The first gap of a non-separable two-dimensional optical lattice, without searching the zone

An atom in the infinite continuum has H = −(∂x² + ∂y²) + V, of period 2π in each coordinate, with

V = −0.6 C₁ − 0.8 C₂ + 0.4 C₃ − 0.3 C₄ − 0.2 C₅ + 0.3 C₆
C₁ = cos x
C₂ = cos y
C₃ = cos 2x
C₄ = cos x cos y
C₅ = cos 2y
C₆ = cos 2x cos y

All quantities are dimensionless, and Eₙ(k) is the nth Bloch level. Bound Δ = min E₂(k) − max E₁(k).

Bounds are rounded outwards (lower ones down, upper ones up). Percentages and bounds on Δ come from the printed numbers.

First compare with separable potentials. For factors in [−1, 1], a product falls short of 1 by at most the sum of their shortfalls, and is at most the mean of their squares. Both bounds are exact at the origin:

−1 + cos x + cos y ≤ C₄ ≤ 1/2 + (1/4) cos 2x + (1/4) cos 2y
−1 + cos 2x + cos y ≤ C₆ ≤ 1/2 + (1/4) cos 4x + (1/4) cos 2y
V ≥ V₋ = −0.45 − 0.6 cos x + 0.625 cos 2x − 0.5 cos y − 0.275 cos 2y
V ≤ V₊ = 0.45 − 0.9 cos x + 0.4 cos 2x + 0.075 cos 4x − 1.1 cos y − 0.125 cos 2y

Their bands are sums of one-dimensional bands, whose edges are periodic or antiperiodic levels. Leaving out the constants:

axis | V₋: band 1 starts above | V₋: band 2 starts above | V₊: band 1 ends below
x | −0.155 | 0.344 | −0.229
y | −0.145 | 0.488 | −0.444

So E₁ ≤ 0.45 − 0.229 − 0.444 = −0.223 and, exciting along x, E₂ ≥ −0.45 + 0.344 − 0.145 = −0.251. These bounds overlap, so they don't decide whether there is a gap.

Next put walls at x, y = ±π. Every Bloch state is allowed by free (Neumann) walls, and every state within hard (Dirichlet) walls obeys any Bloch condition. So at all k, E₂ is at least the second free level N₂, and E₁ at most the first hard level D₁. The box's states separate by parity. Term by term V ≥ −(0.6×1 + 0.8×1 + 0.4×1 + 0.3×1 + 0.2×1 + 0.3×1) = −2.6, and subdividing the cell proves V ≥ v = −1.85.

The factor cosⁿ(x/2) vanishes on the walls, and has ⟨−∂x²⟩ = n²/(8n − 4) and ⟨cos hx⟩ = n!²/[(n − h)!(n + h)!]. The product with n = 1 and 2 has kinetic energy 1/4 + 1/3, and ⟨C₁⟩ = 1/2, ⟨C₂⟩ = 2/3, ⟨C₃⟩ = 0, ⟨C₄⟩ = 1/3, ⟨C₅⟩ = 1/6 and ⟨C₆⟩ = 0. So D₁ ≤ −0.383, which with the bound from V₋ gives Δ ≥ 0.132.

N₂ is the least of the second all-even free level and the other parities' lowest ones. To see how one is bounded, take the lowest that is odd only in x.

function | kinetic energy t | mean square
f₁ = sin(x/2) | 0.25 | 1/2
f₂ = sin(x/2) cos y | 1.25 | 1/4
f₃ = sin(3x/2) | 2.25 | 1/2
f₄ = sin(3x/2) cos y | 3.25 | 1/4
f₅ = sin(x/2) cos 2y | 4.25 | 1/4
f₆ = sin(5x/2) | 6.25 | 1/2
f₇ = sin(3x/2) cos 2y | 6.25 | 1/4
f₈ = sin(5x/2) cos y | 7.25 | 1/4
f₉ = sin(x/2) cos 3y | 9.25 | 1/4
f₁₀ = sin(5x/2) cos 2y | 10.25 | 1/4

C₁f₁ = −(1/2) f₁ + (1/2) f₃
C₂f₁ = f₂
C₃f₁ = −(1/2) f₃ + (1/2) f₆
C₄f₁ = −(1/2) f₂ + (1/2) f₄
C₅f₁ = f₅
C₆f₁ = −(1/2) f₄ + (1/2) f₈
Vf₁ = 0.3 f₁ − 0.65 f₂ − 0.5 f₃ − 0.3 f₄ − 0.2 f₅ + 0.2 f₆ + 0.15 f₈
C₁f₂ = −(1/2) f₂ + (1/2) f₄
C₂f₂ = (1/2) f₁ + (1/2) f₅
C₃f₂ = −(1/2) f₄ + (1/2) f₈
C₄f₂ = −(1/4) f₁ + (1/4) f₃ − (1/4) f₅ + (1/4) f₇
C₅f₂ = (1/2) f₂ + (1/2) f₉
C₆f₂ = −(1/4) f₃ + (1/4) f₆ − (1/4) f₇ + (1/4) f₁₀
Vf₂ = −0.325 f₁ + 0.2 f₂ − 0.15 f₃ − 0.5 f₄ − 0.325 f₅ + 0.075 f₆ − 0.15 f₇ + 0.2 f₈ − 0.1 f₉ + 0.075 f₁₀

Orthogonal to f₁ and f₂, H ≥ t + v ≥ 2.25 − 1.85 = 0.4. So E = −0.25 is a lower bound if the Schur complement of H − E on f₁ and f₂ is nonnegative. Each other function lowers that by at most the product of its couplings over t + v − E, which leaves 1/2 × [[a, b], [b, c]], with
a = 0.8 − 0.25/0.65 − 0.045/1.65 − 0.02/2.65 − 0.04/4.65 − 0.01125/5.65 ≥ 0.369
c = 0.85 − 0.0225/0.65 − 0.125/1.65 − 0.0528125/2.65 − 0.016875/4.65 − 0.02/5.65 − 0.005/7.65 − 0.0028125/8.65 ≥ 0.711
|b| = |−0.325 − 0.075/0.65 − 0.075/1.65 − 0.0325/2.65 − 0.015/4.65 − 0.015/5.65| ≤ 0.504
As a > 0 and ac ≥ b², this level is at least −0.25. That is above the −0.251 from V₋.

In large bases of sines and cosines, Ritz's method and a Schur complement, with V ≥ −1.85 on the omitted functions, give:

walls | first function | its energy | lowest level | second level
free | 1 | 0 | [−0.520, −0.519] | [1.013, 1.014]
free | sin(y/2) | 0.65 | [0.475, 0.476] | –
free | sin(x/2) | 0.55 | [0.08656, 0.08657] | –
free | sin(x/2) sin(y/2) | 1.125 | [0.993, 0.994] | –
hard | cos(x/2) cos(y/2) | −0.275 | [−0.42585, −0.42584] | –

So N₂ ≥ 0.08656, from the sin(x/2) level, D₁ ≤ −0.42584, and Δ ≥ 0.51240. Conversely, E₂ ≤ 0.08657 at k = (1/2, 0) and E₁ ≥ −0.42585 at (1/2, 1/2), so Δ ≤ 0.51242. Reflected in the walls, a box's states are Bloch states, and here the walls lose nothing within the precision. Smaller bases, with at least one function for each level, fall short of that upper bound on Δ as follows.

kinetic energy up to | free functions | N₂ ≥ | D₁ ≤ | Δ ≥ | relative shortfall | time
1 | 6 | −0.80 | −0.27 | −0.53 | 203% | 7 ms
2.5 | 13 | −0.05 | −0.40 | 0.35 | 32% | 18 ms
5 | 22 | 0.082 | −0.406 | 0.488 | 4.8% | 8 ms
10 | 39 | 0.08638 | −0.42557 | 0.51195 | 0.092% | 9 ms
20 | 71 | 0.08656 | −0.42583 | 0.51239 | 0.0059% | 11 ms

Moving one pair of walls to 0 and 2π gives N₂ ≥ −0.455 and D₁ ≤ 0.124 for x; N₂ ≥ −0.489 and D₁ ≤ 0.571 for y. Each of these fails to separate the bands.